Lowest level of a quantum-well structure with 200 meV barriers

In this cross-section the outer rectangles reach to infinity. The inner columns are 3, 3 and 4 nm wide, and the inner rows, from the top, 3 and 4 nm high.

  1    2    3    4    5
 [6]  [7]  [8]  [9]  10
 11  [12] [13]  14   15
 16  [17]  18   19   20

Brackets mark the well material, with V = 0 and effective mass m = 0.2. Elsewhere V = 200 meV and m = 0.22. Bound the lowest level E of −∇·c∇ + V in the plane, where c = (38.1/m) meV·nm², and its binding energy below the continuum of the quantum wells. Then bound the probabilities of some well-occupied rectangles.

Bounds, including those on the binding energy and probabilities, are rounded outwards (lower ones down, upper ones up). Gaps, binding energies and the probabilities' ranges come from the printed bounds.

In meV and nm, c = 190.5 in the well and 173.2 outside. Motion along any one column or row costs at least that line's one-dimensional lowest level ε.

line | well widths | ε ≥
column 1, 6, 11, 16 | 3 nm | 70.4
column 2, 7, 12, 17 | unbounded | 0
column 3, 8, 13, 18 | 7 nm | 22.8
column 4, 9, 14, 19 | 3 nm | 70.4
column 5, 10, 15, 20 | no well | 200
row 1, 2, 3, 4, 5 | no well | 200
row 6, 7, 8, 9, 10 | unbounded | 0
row 11, 12, 13, 14, 15 | 6 nm | 28.7
row 16, 17, 18, 19, 20 | 3 nm | 70.4

The outermost lines put the continuum's edge between 70.4740 and 70.4741. With ε as the potential along the other axis, and the smaller c throughout, the adiabatic bound is E ≥ 28.6 by columns and 34.5 by rows. Hard walls around a 6×7 nm rectangle give E ≤ 190.5×85π²/1764 ≤ 90.6, too high to show binding.

Hersch's method gives each shared border its own number p, and adds p∫ψ² over that border to the energy on one side and −p∫ψ² on the other, which changes nothing in total. Each rectangle then separates into intervals with these Robin coefficients at their ends (c∂ψ/∂n + pψ = 0), and E is at least the lowest rectangle's level. The table gives each interval's two coefficients and its ground state, with rounded constants and coordinates measured within the rectangle, and adds up the exact levels, each rounded down.

rectangle | x ends: ground state | y ends: ground state | level ≥
1 | (open, −36): exp(0.208x) | (−162, open): exp(−0.935y) | 200 − 7.5 − 151.6 = 40.9
2 | (36, 2): cos(0.248x − 0.70) | (−170, open): exp(−0.982y) | 200 + 10.6 − 166.9 = 43.7
3 | (−2, 34): cos(0.223x + 0.052) | (−170, open): exp(−0.982y) | 200 + 8.6 − 166.9 = 41.7
4 | (−34, 132): sinh(0.0683(4−x) + 0.090) | (−164, open): exp(−0.947y) | 200 − 0.9 − 155.4 = 43.7
5 | (−132, open): exp(−0.762x) | (−100, open): exp(−0.577y) | 200 − 100.7 − 57.8 = 41.5
6 | (open, −56): exp(0.294x) | (80, 162): sin(0.550(3−y) + 0.57) | −16.5 + 57.5 = 41.0
7 | (56, −2): cos(0.266x − 0.84) | (−2, 170): sin(0.380(3−y) + 0.40) | 13.4 + 27.5 = 40.9
8 | (2, 60): cos(0.289x − 0.036) | (−6, 170): sin(0.365(3−y) + 0.39) | 15.8 + 25.4 = 41.2
9 | (−60, 192): sinh(0.279(4−x) + 0.28) | (74, 164): sin(0.543(3−y) + 0.56) | −14.9 + 56.1 = 41.2
10 | (−192, open): exp(−1.11x) | (134, 100): cos(0.574y − 0.93) | 200 − 212.9 + 57.0 = 44.1
11 | (open, −144): exp(0.831x) | (22, −80): cosh(0.474y + 0.27) | 200 − 119.8 − 39.0 = 41.2
12 | (144, 8): sin(0.397x + 0.48) | (62, 2): cos(0.243y − 0.93) | 30.0 + 11.2 = 41.2
13 | (−8, 148): sin(0.344(3−x) + 0.42) | (134, 6): sin(0.313y + 0.42) | 22.5 + 18.6 = 41.1
14 | (−148, 96): cosh(0.855(4−x) + 0.77) | (108, −74): sinh(0.422y + 0.82) | 200 − 126.6 − 30.8 = 42.6
15 | (−96, open): exp(−0.554x) | (46, −134): cosh(0.775y + 0.36) | 200 − 53.3 − 104.1 = 42.6
16 | (open, −164): exp(0.947x) | (open, −22): exp(0.127y) | 200 − 155.4 − 2.8 = 41.8
17 | (164, 98): sin(0.572x + 0.59) | (open, −62): exp(0.325y) | 62.3 − 20.2 = 42.1
18 | (−98, 126): sinh(0.561(3−x) + 1.0) | (open, −134): exp(0.774y) | 200 − 54.5 − 103.7 = 41.8
19 | (−126, 158): sinh(0.727(4−x) + 1.1) | (open, −108): exp(0.624y) | 200 − 91.6 − 67.4 = 41.0
20 | (−158, open): exp(−0.912x) | (open, −46): exp(0.266y) | 200 − 144.2 − 12.3 = 43.5

Hence E ≥ 40.9, set by rectangles 1 and 7. Subdividing tightens this. Each row below uses the optimal p on its grid for the lower bound, and Rayleigh–Ritz with piecewise biquadratic functions for the upper one. Those end in exponential tails.

parts per inner side | per open side | numbers p | lower | upper | gap/binding | time
1 | 1 | 31 | 41.32 | 44.39 | 11% | 7 ms
2 | 2 | 142 | 41.99 | 42.55 | 2.0% | 20 ms
4 | 4 | 604 | 42.26 | 42.41 | 0.53% | 60 ms
8 | 8 | 2488 | 42.347 | 42.383 | 0.13% | 0.3 s
16 | 17 | 10676 | 42.3716 | 42.3801 | 0.030% | 1.4 s

It binds by 28.0939 to 28.1025 meV (the table divides by the first), where the adiabatic bound allows 36.0 and the certificate 29.6.

Add a potential ±v where the ground state has probability P. As a trial state it gives E(±v) ≤ E ± vP, so with E ≤ 42.3801, Hersch's lower bounds on E(+v) and E(−v) confine P.

place | v | E(+v) ≥ | E(−v) ≥ | proved range of P | best trial state
12 | 2 | 42.8613 | 41.8220 | 24.0% to 28.0% | 26.0%
13 | 2 | 42.8015 | 41.8832 | 21.0% to 24.9% | 22.9%
7 | 5 | 43.1759 | 41.4643 | 15.9% to 18.4% | 17.1%
8 | 5 | 43.1451 | 41.4938 | 15.3% to 17.8% | 16.5%
the barrier | 5 | 42.6536 | 42.0334 | 5.4% to 7.0% | 6.2%